Local energies for Rydberg atoms with blockade on a graph of six sites and eight bonds

The bonds ⟨ij⟩ are 1–2, 2–3, 2–4, 2–5, 2–6, 4–5, 4–6, 5–6. Each atom is 0 or 1 (excited, at energy δ), and bonded atoms are never both excited. Each allowed flip has amplitude −g. Enclose the lowest eigenvalue E₀ for
  (a) g = 2; δ = −1
  (b) g = 1; δ = −2 on sites 1, 3 and 0 elsewhere
  (c) g = 1; δ = 0

Bounds are rounded outwards (lower ones down, upper ones up). Percentages come from the rounded numbers as printed.

(a) No off-diagonal element is positive, so by Perron–Frobenius some ground state is nonnegative and has every symmetry. Up to the site permutations (4 5 6), (1 3) and (4 5), the amplitudes (with their weights) are ψ₁ on 000000 (1), ψ₂ on 100000 (2), ψ₃ on 010000 (1), ψ₄ on 000100 (3), ψ₅ on 101000 (1), ψ₆ on 100100 (6), ψ₇ on 101100 (3). The weight w counts the configurations that share an amplitude. H is symmetric for the squared norm Σ wψ², and ⟨H⟩ = Σ wψ(Hψ)/Σ wψ². On the amplitudes, H acts as
  (Hψ)₁ = −4ψ₂ − 2ψ₃ − 6ψ₄
  (Hψ)₂ = −2ψ₁ − ψ₂ − 2ψ₅ − 6ψ₆
  (Hψ)₃ = −2ψ₁ − ψ₃
  (Hψ)₄ = −2ψ₁ − ψ₄ − 4ψ₆
  (Hψ)₅ = −4ψ₂ − 2ψ₅ − 6ψ₇
  (Hψ)₆ = −2ψ₂ − 2ψ₄ − 2ψ₆ − 2ψ₇
  (Hψ)₇ = −2ψ₅ − 4ψ₆ − 3ψ₇
The row sums are −12, −11, −3, −7, −12, −8, −9, so E₀ ≥ −12 (Gershgorin).

For any positive ψ, the lowest level is a weighted average of the entry-by-entry ratios Hψ/ψ, as the overlap of ψ with that nonnegative ground state shows. So the least ratio is a lower bound (Barta), while ⟨H⟩ is an upper bound. ψ = (3, 3, 1, 2, 3, 2, 2) gives Hψ = (−26, −27, −7, −16, −30, −18, −20), with ratios of about −8.67, −9, −7, −8, −10, −9, −10. The least gives E₀ ≥ −10, and ⟨H⟩ = (−78 − 162 − 7 − 96 − 90 − 216 − 120)/(9 + 18 + 1 + 12 + 9 + 24 + 12) = −769/85 ≤ −9.0470.

ψ = (13, 15, 4, 8, 19, 10, 13) gives Hψ = (−116, −139, −30, −74, −176, −92, −117), with ratios of about −8.92, −9.27, −7.5, −9.25, −9.26, −9.2, −9. The least gives E₀ ≥ −139/15 ≥ −9.2667, and ⟨H⟩ = (−1508 − 4170 − 120 − 1776 − 3344 − 5520 − 4563)/(169 + 450 + 16 + 192 + 361 + 600 + 507) ≤ −9.1507.

ψ = (57, 68, 14, 36, 86, 45, 57) gives Hψ = (−516, −624, −128, −330, −786, −412, −523), with ratios of about −9.05, −9.18, −9.14, −9.17, −9.14, −9.16, −9.18. The least gives E₀ ≥ −156/17 ≥ −9.1765, and ⟨H⟩ = (−29412 − 84864 − 1792 − 35640 − 67596 − 111240 − 89433)/(3249 + 9248 + 196 + 3888 + 7396 + 12150 + 9747) ≤ −9.1550.

Hence −9.1765 ≤ E₀ ≤ −9.1550, a gap of 0.35% of the trial energy's depth below the best unsymmetrized configuration (at −3). Numerically (uncertified) E₀ ≈ −9.1551, so the lower bound has over 99% of the slack.

(b) Now
  (Hψ)₁ = −2ψ₂ − ψ₃ − 3ψ₄
  (Hψ)₂ = −ψ₁ − 2ψ₂ − ψ₅ − 3ψ₆
  (Hψ)₃ = −ψ₁
  (Hψ)₄ = −ψ₁ − 2ψ₆
  (Hψ)₅ = −2ψ₂ − 4ψ₅ − 3ψ₇
  (Hψ)₆ = −ψ₂ − ψ₄ − 2ψ₆ − ψ₇
  (Hψ)₇ = −ψ₅ − 2ψ₆ − 4ψ₇
The row sums are −6, −7, −1, −3, −9, −5, −7, so E₀ ≥ −9.

ψ = (2, 2, 1, 1, 4, 1, 2) gives Hψ = (−8, −13, −2, −4, −26, −7, −14), with ratios −4, −6.5, −2, −4, −6.5, −7, −7. The least gives E₀ ≥ −7, and ⟨H⟩ = (−16 − 52 − 2 − 12 − 104 − 42 − 84)/(4 + 8 + 1 + 3 + 16 + 6 + 12) = −6.24.

ψ = (4, 7, 1, 2, 16, 4, 9) gives Hψ = (−21, −46, −4, −12, −105, −26, −60), with ratios of about −5.25, −6.57, −4, −6, −6.56, −6.5, −6.67. The least gives E₀ ≥ −20/3 ≥ −6.6667, and ⟨H⟩ = (−84 − 644 − 4 − 72 − 1680 − 624 − 1620)/(16 + 98 + 1 + 12 + 256 + 96 + 243) = −2364/361 ≤ −6.5484.

ψ = (17, 38, 3, 10, 90, 22, 52) gives Hψ = (−109, −249, −17, −61, −592, −144, −342), with ratios of about −6.41, −6.55, −5.67, −6.1, −6.58, −6.55, −6.58. The least gives E₀ ≥ −296/45 ≥ −6.5778, and ⟨H⟩ = (−1853 − 18924 − 51 − 1830 − 53280 − 19008 − 53352)/(289 + 2888 + 9 + 300 + 8100 + 2904 + 8112) ≤ −6.5612.

Hence −6.5778 ≤ E₀ ≤ −6.5612, a gap of 0.65% of the trial energy's depth below the best unsymmetrized configuration (at −4). Numerically E₀ ≈ −6.5622, so the lower bound has 94% of the slack.

(c) Now
  (Hψ)₁ = −2ψ₂ − ψ₃ − 3ψ₄
  (Hψ)₂ = −ψ₁ − ψ₅ − 3ψ₆
  (Hψ)₃ = −ψ₁
  (Hψ)₄ = −ψ₁ − 2ψ₆
  (Hψ)₅ = −2ψ₂ − 3ψ₇
  (Hψ)₆ = −ψ₂ − ψ₄ − ψ₇
  (Hψ)₇ = −ψ₅ − 2ψ₆
The row sums are −6, −5, −1, −3, −5, −3, −3, so E₀ ≥ −6.

ψ = (2, 2, 1, 1, 2, 1, 1) gives Hψ = (−8, −7, −2, −4, −7, −4, −4), with ratios −4, −3.5, −2, −4, −3.5, −4, −4. The least gives E₀ ≥ −4, and ⟨H⟩ = (−16 − 28 − 2 − 12 − 14 − 24 − 12)/(4 + 8 + 1 + 3 + 4 + 6 + 3) = −108/29 ≤ −3.7241.

ψ = (18, 17, 5, 10, 17, 10, 10) gives Hψ = (−69, −65, −18, −38, −64, −37, −37), with ratios of about −3.83, −3.82, −3.6, −3.8, −3.76, −3.7, −3.7. The least gives E₀ ≥ −23/6 ≥ −3.8334, and ⟨H⟩ = (−1242 − 2210 − 90 − 1140 − 1088 − 2220 − 1110)/(324 + 578 + 25 + 300 + 289 + 600 + 300) = −2275/604 ≤ −3.7665.

ψ = (75, 70, 20, 41, 69, 40, 40) gives Hψ = (−283, −264, −75, −155, −260, −151, −149), with ratios of about −3.77, −3.77, −3.75, −3.78, −3.77, −3.775, −3.725. The least gives E₀ ≥ −155/41 ≥ −3.7805, and ⟨H⟩ = (−21225 − 36960 − 1500 − 19065 − 17940 − 36240 − 17880)/(5625 + 9800 + 400 + 5043 + 4761 + 9600 + 4800) = −4570/1213 ≤ −3.7675.

Hence −3.7805 ≤ E₀ ≤ −3.7675, a gap of 0.35% of the trial energy's depth below the best unsymmetrized configuration (at 0). Numerically E₀ ≈ −3.7676, so the lower bound has over 99% of the slack.